The magnetization curve of a spin-(2, ½, ½) Heisenberg strip with three sites, one triangle and one square per cell

Each cell n ∈ ℤ has spins aₙ, bₙ and cₙ of lengths 2, ½ and ½ (ħ = 1), and

H = H₀ − h Sᶻ_total, with H₀ = Σₙ [aₙ·bₙ + aₙ·cₙ + cₙ·aₙ₊₁ + aₙ·aₙ₊₁ + bₙ·bₙ₊₁].

Bound M, the ground state's Sᶻ per cell, for h ≥ 0.

Bounds on energies, M and h are rounded outwards (lower ones down, upper ones up). Widths come from the printed bounds.

Let e(h) be the ground-state energy per cell. At h = 6, the translates of

K = 0.5 a₁·b₁ + 0.5 a₂·b₂ + a₁·c₁ + c₁·a₂ + a₁·a₂ + b₁·b₂ − 3 aᶻ₁ − 3 aᶻ₂ − 3 bᶻ₁ − 3 bᶻ₂ − 6 cᶻ₁

add up to H. The lowest sectors of K begin at −12.344 for total Sᶻ = 3/2 (28 states), −13.355 for 5/2 (20), −13.450 for 7/2 (12) and −12.588 for 9/2 (5). So e(6) ≥ −13.450.

Below, L ≤ e comes in the same way from clusters of up to eight spins, with optimized weights. These are separate certificates, which are not printed, and L(6) = −13.12 improves on the bound from K. A matrix-product state with ⟨H₀⟩ ≤ ε and magnetization m (both rounded safely) gives e ≤ U = ε − hm, rounded up. Reversing all spins shows that M ≥ 0 for h > 0. A ground state at h is a trial state at h′, so (h′ − h)M ≤ U(h) − L(h′), and the best h′ on each side gives the last column. A cluster certificate proves M = 3 for h > 9.677.

h | ε | m | U | L | proved M
0 | −6.4008 | 0 | −6.4008 | −6.703 | within ±0.67
0.75 | −6.3378 | 0.5 | −6.7128 | −7.009 | 0.01 to 0.83
1.5 | −6.1376 | 0.6448 | −7.1048 | −7.404 | 0.26 to 1.05
2.25 | −5.7381 | 0.8577 | −7.6679 | −7.957 | 0.43 to 1.27
3 | −5.1708 | 1.0738 | −8.3922 | −8.677 | 0.65 to 1.47
3.75 | −4.4438 | 1.2893 | −9.2786 | −9.561 | 0.88 to 1.68
4.5 | −3.5673 | 1.5018 | −10.3254 | −10.583 | 1.09 to 1.87
5.25 | −2.5489 | 1.7108 | −11.5306 | −11.796 | 1.31 to 2.06
6 | −1.392 | 1.9165 | −12.891 | −13.12 | 1.53 to 2.25
6.75 | −0.0955 | 2.1198 | −14.4041 | −14.618 | 1.73 to 2.41
7.5 | 1.346 | 2.3222 | −16.0705 | −16.264 | 1.96 to 2.60
8.25 | 2.9477 | 2.5255 | −17.8876 | −18.014 | 2.17 to 2.75
9 | 4.7356 | 2.7328 | −19.8596 | −19.976 | 2.46 to 2.86
9.75 | 7.25 | 3 | −22 | −22 | 3

The trial magnetization rises at every step of this grid until it saturates.

At h = 4.5, the rows 3 and 6 give (−8.677 + 10.3254)/1.5 ≤ M ≤ (−10.3254 + 13.12)/1.5. That interval depends on the cluster (a run of sites in the order a₁, b₁, c₁, a₂, …) as follows.

best of up to three clusters of each length, by the sum of both L | L(3) | L(6) | M(4.5) | width, as a part of saturation | time
a₁…b₂ | −9.346 | −13.45 | 0.65 to 2.09 | 48% | 0.1 s
a₁…c₂ | −9.346 | −13.45 | 0.65 to 2.09 | 48% | 0.3 s
a₁…a₃ | −8.703 | −13.136 | 1.08 to 1.88 | 27% | 2 s
first table (up to 8 spins) | −8.677 | −13.12 | 1.09 to 1.87 | 26% | 2 s

The rounded table can't prove an exactly flat plateau, but it limits how wide one can be. A state of magnetization M has ⟨H₀⟩ ≥ L + hM for every row of the first table. To be a ground state it must lie at or below every trial energy, which is possible only between the fields listed here for chosen values of M.

M | ⟨H₀⟩ ≥ | lowest h | highest h
0 | −6.703 | 0 | (−6.3378 + 6.703)/0.5 ≤ 0.74
1 | −5.677 | (−5.677 + 6.3378)/(1 − 0.5) ≥ 1.32 | (−3.5673 + 5.677)/(1.5018 − 1) ≤ 4.21
2 | −1.118 | (−1.118 + 2.5489)/(2 − 1.7108) ≥ 4.94 | (1.346 + 1.118)/(2.3222 − 2) ≤ 7.65